Testing a bound from the variance for a linear rotor in an axial field

(a) A linear rotor has H = L² + V with V = cos θ + 16 cos²θ, in units of its rotational constant. E₀ is its lowest energy. The ground state has no node, so work among functions of θ alone. Here ∇²ψ = ψ″ + ψ′ cot θ, with weight sin θ. With c = cos θ ∈ [−1, 1], V = 16c² + c. The state ψ = 1 + 2c has mean energy η and variance σ². Let C = η − σ. Prove or refute the claim E₀ ≥ C.
(b) As in (a), with V = 6 cos θ + 16 cos²θ (which becomes 16c² + 6c).

Bounds are rounded outwards (lower ones down, upper ones up), energy variances are rounded up, and in the proof C is rounded towards E₀. Gaps and percentages come from the rounded numbers as printed.

(a) For ψ = 1 + 2c, (H − 9)ψ = 32c³ + 18c² − 13c − 9. Averaging over the normalized measure, ⟨cⁿ⁺²⟩/⟨cⁿ⟩ = (n + 1)/(n + 3) and odd moments vanish, so ⟨c²⟩ = 1/3, ⟨c⁴⟩ = 1/5 and ⟨c⁶⟩ = 1/7. Then
  ‖ψ‖² = ⟨4c² + 4c + 1⟩ = 4/3 + 1 = 7/3
  (ψ, (H − 9)ψ) = ⟨64c⁴ + 68c³ − 8c² − 31c − 9⟩ = 64/5 − 8/3 − 9 = 17/15
  ‖(H − 9)ψ‖² = ⟨1024c⁶ + 1152c⁵ − 508c⁴ − 1044c³ − 155c² + 234c + 81⟩ = 1024/7 − 508/5 − 155/3 + 81 = 7772/105
so η = 9 + (17/15)/(7/3) = 332/35 and σ² = (7772/105)/(7/3) − (17/35)² < 31.5. Exactly, σ² = 38571/1225, so C = 332/35 − √(38571/1225) > 3.87. Some point of the spectrum lies within σ of η, but it need not be the lowest.

Take ψ = 1 − c², so that ψ′ = 2c sin θ. Averaging over the normalized measure, ⟨cⁿ⁺²⟩/⟨cⁿ⟩ = (n + 1)/(n + 3) and odd moments vanish, so ⟨c²⟩ = 1/3, ⟨c⁴⟩ = 1/5 and ⟨c⁶⟩ = 1/7. Then
  norm = ⟨c⁴ − 2c² + 1⟩ = 1/5 − 2/3 + 1 = 8/15
  kinetic = ⟨−4c⁴ + 4c²⟩ = −4/5 + 4/3 = 8/15
  potential = ⟨16c⁶ + c⁵ − 32c⁴ − 2c³ + 16c² + c⟩ = 16/7 − 32/5 + 16/3 = 128/105
and E₀ ≤ (8/15 + 128/105)/(8/15) = 23/7 < 3.29. That is less than C, so the claim is false.

A valid lower bound. For real W(θ), integrating ‖ψ′ + Wψ‖² by parts gives H = A†A + U, with A = d/dθ + W and U = V + div W − W², where div W = W′ + W cot θ. As A†A ≥ 0, E₀ ≥ inf U, and a number lies under U if the difference can be written with no negative term. With W = (bc + a) sin θ, U = b²c⁴ + 2abc³ + (a² − b² + 3b + 16)c² + (−2ab + 2a + 1)c − a² − b, and inf U is largest near a = −0.137 and b = −3.02. For W = (−3c − 1/8) sin θ,
  div W = −9c² − c/4 + 3 and W² = −9c⁴ − 3c³/4 + 575c²/64 + 3c/4 + 1/64
  U = 9c⁴ + 3c³/4 − 127c²/64 + 191/64
  U − 17/6 = 9c⁴ + 3c³/4 − 127c²/64 + 29/192 = 9(c² + c/24 − 1/8)² + (1/4)(c + 3/16)² + 5/3072 ≥ 0
so E₀ ≥ 17/6 > 2.83.

So 2.83 ≤ E₀ ≤ 3.29, a gap of 15% of the zero-point energy (3.17). Numerically (uncertified) E₀ ≈ 3.153. On the same scale the lower bound misses it by 10%, and the upper by 4.3%. C ≈ 3.874 lies above the numerical E₀ by 23% of that scale. The next level in this sector is near 9.78, against η ≈ 9.49.

(b) For ψ = 1 + 2c, (H − 12)ψ = 32c³ + 28c² − 14c − 12. Averaging over the normalized measure, ⟨cⁿ⁺²⟩/⟨cⁿ⟩ = (n + 1)/(n + 3) and odd moments vanish, so ⟨c²⟩ = 1/3, ⟨c⁴⟩ = 1/5 and ⟨c⁶⟩ = 1/7. Then
  ‖ψ‖² = ⟨4c² + 4c + 1⟩ = 4/3 + 1 = 7/3
  (ψ, (H − 12)ψ) = ⟨64c⁴ + 88c³ − 38c − 12⟩ = 64/5 − 12 = 4/5
  ‖(H − 12)ψ‖² = ⟨1024c⁶ + 1792c⁵ − 112c⁴ − 1552c³ − 476c² + 336c + 144⟩ = 1024/7 − 112/5 − 476/3 + 144 = 11468/105
so η = 12 + (4/5)/(7/3) = 432/35 and σ² = (11468/105)/(7/3) − (12/35)² < 46.7. Exactly, σ² = 57196/1225, so C = 432/35 − √(57196/1225) > 5.50.

Take ψ = 1 − c, so that ψ′ = sin θ. Averaging over the normalized measure, ⟨cⁿ⁺²⟩/⟨cⁿ⟩ = (n + 1)/(n + 3) and odd moments vanish, so ⟨c²⟩ = 1/3 and ⟨c⁴⟩ = 1/5. Then
  norm = ⟨c² − 2c + 1⟩ = 1/3 + 1 = 4/3
  kinetic = ⟨−c² + 1⟩ = −1/3 + 1 = 2/3
  potential = ⟨16c⁴ − 26c³ + 4c² + 6c⟩ = 16/5 + 4/3 = 68/15
and E₀ ≤ (2/3 + 68/15)/(4/3) = 39/10 = 3.9. That is less than C, so the claim is false.

A valid lower bound. With W = (bc + a) sin θ, U = b²c⁴ + 2abc³ + (a² − b² + 3b + 16)c² + (−2ab + 2a + 6)c − a² − b, and inf U is largest near a = −0.816 and b = −2.98. For W = (−3c − 4/5) sin θ,
  div W = −9c² − 8c/5 + 3 and W² = −9c⁴ − 24c³/5 + 209c²/25 + 24c/5 + 16/25
  U = 9c⁴ + 24c³/5 − 34c²/25 − 2c/5 + 59/25
  U − 13/6 = 9c⁴ + 24c³/5 − 34c²/25 − 2c/5 + 29/150 = 9(c² + 4c/15 − 1/8)² + (1/4)(c + 2/5)² + 61/4800 ≥ 0
so E₀ ≥ 13/6 > 2.16.

So 2.16 ≤ E₀ ≤ 3.90, a gap of 57% of the zero-point energy (3.04). Numerically (uncertified) E₀ ≈ 2.479. On the same scale the lower bound misses it by 10%, and the upper by 47%. C ≈ 5.510 lies above the numerical E₀ by 99.7% of that scale. The next level in this sector is near 8.90, against η ≈ 12.3.